Order of two Bloch levels at Γ in a base-centred monoclinic lattice with space group C2/c

A particle in the infinite continuum has H = −∇² + V, with

V = 0.6 C₁ − 0.8 C₂ − 0.5 C₃
C₁ = cos x cos y
C₂ = cos 2x
C₃ = sin(x + z) sin y

The coordinates are the phases bᵢ·r of the conventional cell's reciprocal basis, so ∇² = ∂x² + 0.5∂x∂z + 1.25∂y² + 1.5∂z², with energies in units of ħ²b₁²/2m. Reciprocal vectors G = (h, j, l) have integer entries with h + j even, and |G|² = h² + 0.5hl + 1.25j² + 1.5l².

At Bloch vector k = (0, 0, 0), sector A is odd under (x, y, z) → (x, −y, z + π) and (−x, −y, −z). Sector B is even under (−x, −y, −z), and odd under (−x, y, −z + π). Bound their lowest levels, E_A and E_B, and Δ = E_B − E_A.

Bounds are rounded outwards (lower ones down, upper ones up). Percentages and bounds on Δ come from the printed numbers.

Term by term V ≥ −(0.6×1 + 0.8×1 + 0.5×1) = −1.9, and subdividing the cell proves V ≥ v = −1.59.

Sector A has symmetrized waves of kinetic energy 1.5, 2.25, 3.25, …, of which eleven are needed.

function | kinetic energy t | mean square
f₁ = sin z | 1.5 | 1/2
f₂ = cos x sin y | 2.25 | 1/4
f₃ = sin(x − z) cos y | 3.25 | 1/4
f₄ = sin(x + z) cos y | 4.25 | 1/4
f₅ = sin(2x − z) | 4.5 | 1/2
f₆ = sin(2x + z) | 6.5 | 1/2
f₇ = cos(x − 2z) sin y | 7.25 | 1/4
f₈ = cos(x + 2z) sin y | 9.25 | 1/4
f₉ = cos 3x sin y | 10.25 | 1/4
f₁₀ = sin(3x − z) cos y | 10.25 | 1/4
f₁₁ = sin(4x − z) | 15.5 | 1/2

C₁f₁ = −(1/2) f₃ + (1/2) f₄
C₂f₁ = −(1/2) f₅ + (1/2) f₆
C₃f₁ = (1/2) f₂ − (1/2) f₈
Vf₁ = −0.25 f₂ − 0.3 f₃ + 0.3 f₄ + 0.4 f₅ − 0.4 f₆ + 0.25 f₈
C₁f₅ = (1/2) f₃ + (1/2) f₁₀
C₂f₅ = −(1/2) f₁ + (1/2) f₁₁
C₃f₅ = (1/2) f₇ − (1/2) f₉
Vf₅ = 0.4 f₁ + 0.3 f₃ − 0.25 f₇ + 0.25 f₉ + 0.3 f₁₀ − 0.4 f₁₁

So f₁ has energy θ = 1.5, and squared couplings (after normalization) w₂ = 0.25²/2 = 0.03125, w₃ = 0.3²/2 = 0.045, w₄ = 0.3²/2 = 0.045, w₅ = 0.4² = 0.16, w₆ = 0.4² = 0.16 and w₈ = 0.25²/2 = 0.03125. Orthogonal to f₁ and f₅, H ≥ t + v ≥ 2.25 − 1.59 = 0.66. So E = 0.616 is a lower bound if the Schur complement of H − E on f₁ and f₅ is nonnegative. Each other function lowers that by at most the product of its couplings over t + v − E, which leaves 1/2 × [[a, b], [b, c]], with
a = 0.884 − 0.03125/0.044 − 0.045/1.044 − 0.045/2.044 − 0.16/4.294 − 0.03125/7.044 ≥ 0.0669
c = 3.884 − 0.045/1.044 − 0.03125/5.044 − 0.07625/8.044 − 0.16/13.294 ≥ 3.8131
|b| = |0.4 + 0.045/1.044| ≤ 0.4432
As a > 0 and ac ≥ b², E_A ≥ 0.616. From above, f₁ + u f₅ has energy (1.5 + 0.8 u + 4.5 u²)/(1 + u²), and u = −0.13 gives E_A ≤ 1.448.

Sector B starts at t = 1.5, 2.25, 3.25, …, of which eleven are needed.

function | t | mean square
g₁ = cos z | 1.5 | 1/2
g₂ = sin x sin y | 2.25 | 1/4
g₃ = cos(x − z) cos y | 3.25 | 1/4
g₄ = cos(x + z) cos y | 4.25 | 1/4
g₅ = cos(2x − z) | 4.5 | 1/2
g₆ = cos(2x + z) | 6.5 | 1/2
g₇ = sin(x − 2z) sin y | 7.25 | 1/4
g₈ = sin(x + 2z) sin y | 9.25 | 1/4
g₉ = sin 3x sin y | 10.25 | 1/4
g₁₀ = cos(3x − z) cos y | 10.25 | 1/4
g₁₁ = cos(4x − z) | 15.5 | 1/2

C₁g₁ = (1/2) g₃ + (1/2) g₄
C₂g₁ = (1/2) g₅ + (1/2) g₆
C₃g₁ = (1/2) g₂ + (1/2) g₈
Vg₁ = −0.25 g₂ + 0.3 g₃ + 0.3 g₄ − 0.4 g₅ − 0.4 g₆ − 0.25 g₈
C₁g₅ = (1/2) g₃ + (1/2) g₁₀
C₂g₅ = (1/2) g₁ + (1/2) g₁₁
C₃g₅ = −(1/2) g₇ + (1/2) g₉
Vg₅ = −0.4 g₁ + 0.3 g₃ + 0.25 g₇ − 0.25 g₉ + 0.3 g₁₀ − 0.4 g₁₁

Here θ = 1.5, and w₂ = 0.25²/2 = 0.03125, w₃ = 0.3²/2 = 0.045, w₄ = 0.3²/2 = 0.045, w₅ = 0.4² = 0.16, w₆ = 0.4² = 0.16 and w₈ = 0.25²/2 = 0.03125. Keeping g₁ and g₅, with E = 0.616 below 2.25 − 1.59:
a = 0.884 − 0.03125/0.044 − 0.045/1.044 − 0.045/2.044 − 0.16/4.294 − 0.03125/7.044 ≥ 0.0669
c = 3.884 − 0.045/1.044 − 0.03125/5.044 − 0.07625/8.044 − 0.16/13.294 ≥ 3.8131
|b| = |−0.4 − 0.045/1.044| ≤ 0.4432
As a > 0 and ac ≥ b², E_B ≥ 0.616. From above, g₁ + u g₅ has energy (1.5 − 0.8 u + 4.5 u²)/(1 + u²), and u = 0.13 gives E_B ≤ 1.448.

So far −0.832 ≤ Δ ≤ 0.832, which leaves the order open. Now let P project on a sector's n functions of least kinetic energy, listed above or not. Ritz's upper bound ignores the rest. Schur's lower bound keeps the couplings to them, but lowers V to −1.59 among them. Aronszajn's lowers W = V + 1.59 ≥ 0 to WP(PWP)⁻¹PW, and also bounds the second level, which Temple's inequality needs.

sector | n | Ritz (upper) | Schur | Aronszajn | Temple | (upper − best lower)/splitting | time
A | 1 | 1.50 | 0.61 | 0.64 | no bound | 1785% | 5 ms
A | 3 | 1.41 | 1.20 | 1.23 | 0.33 | 374% | 3 ms
A | 8 | 1.2945 | 1.2841 | 1.2845 | 1.1693 | 21% | 5 ms
A | 18 | 1.28649 | 1.28583 | 1.28584 | 1.27251 | 1.3% | 5 ms
A | 40 | 1.2859092 | 1.2859007 | 1.2859009 | 1.2856067 | 0.017% | 8 ms
A | 90 | 1.28590133 | 1.28590130 | 1.28590130 | 1.28589958 | 6.2×10⁻⁵% | 19 ms
B | 1 | 1.50 | 0.61 | 0.64 | no bound | 1785% | 4 ms
B | 3 | 1.45 | 1.24 | 1.27 | 1.08 | 374% | 5 ms
B | 7 | 1.3403 | 1.3328 | 1.3329 | 1.2998 | 15% | 4 ms
B | 16 | 1.33466 | 1.33402 | 1.33403 | 1.32877 | 1.3% | 6 ms
B | 36 | 1.3340952 | 1.3340899 | 1.3340900 | 1.3340123 | 0.011% | 9 ms
B | 80 | 1.33409038 | 1.33409034 | 1.33409034 | 1.33408951 | 8.3×10⁻⁵% | 15 ms

Hence 0.04818901 ≤ Δ ≤ 0.04818908, and A is lower. Among all the levels at this k (uncertified), E_A is band 2 and E_B is band 3.

First-order perturbation theory gives Δ = 0, missing the splitting. Second order gives 1.5 − 0.03125/0.75 − 0.045/1.75 − 0.045/2.75 − 0.16/3 − 0.16/5 − 0.03125/7.75 ≈ 1.3269 for A, which is provably too high, by about 85% of |Δ|. For B it gives 1.5 − 0.03125/0.75 − 0.045/1.75 − 0.045/2.75 − 0.16/3 − 0.16/5 − 0.03125/7.75 ≈ 1.3269, which is provably too low, by about 15% of |Δ|.

Against E_A ≈ 1.28590, at n = 8 the Ritz value, 1.29441, is 0.00851 too high and the Schur bound, 1.28418, is 0.00172 too low. The omitted part of the state has mean kinetic energy 9.8 and mean potential −0.2 (uncertified), where the bound assumes −1.59. Giving every omitted function the least of their kinetic energies, 7.25, makes the Schur bound 1.27766, which multiplies its error by 4.8. Using the floor −1.9 instead makes the Schur bound 1.28369, which multiplies its error by 1.3.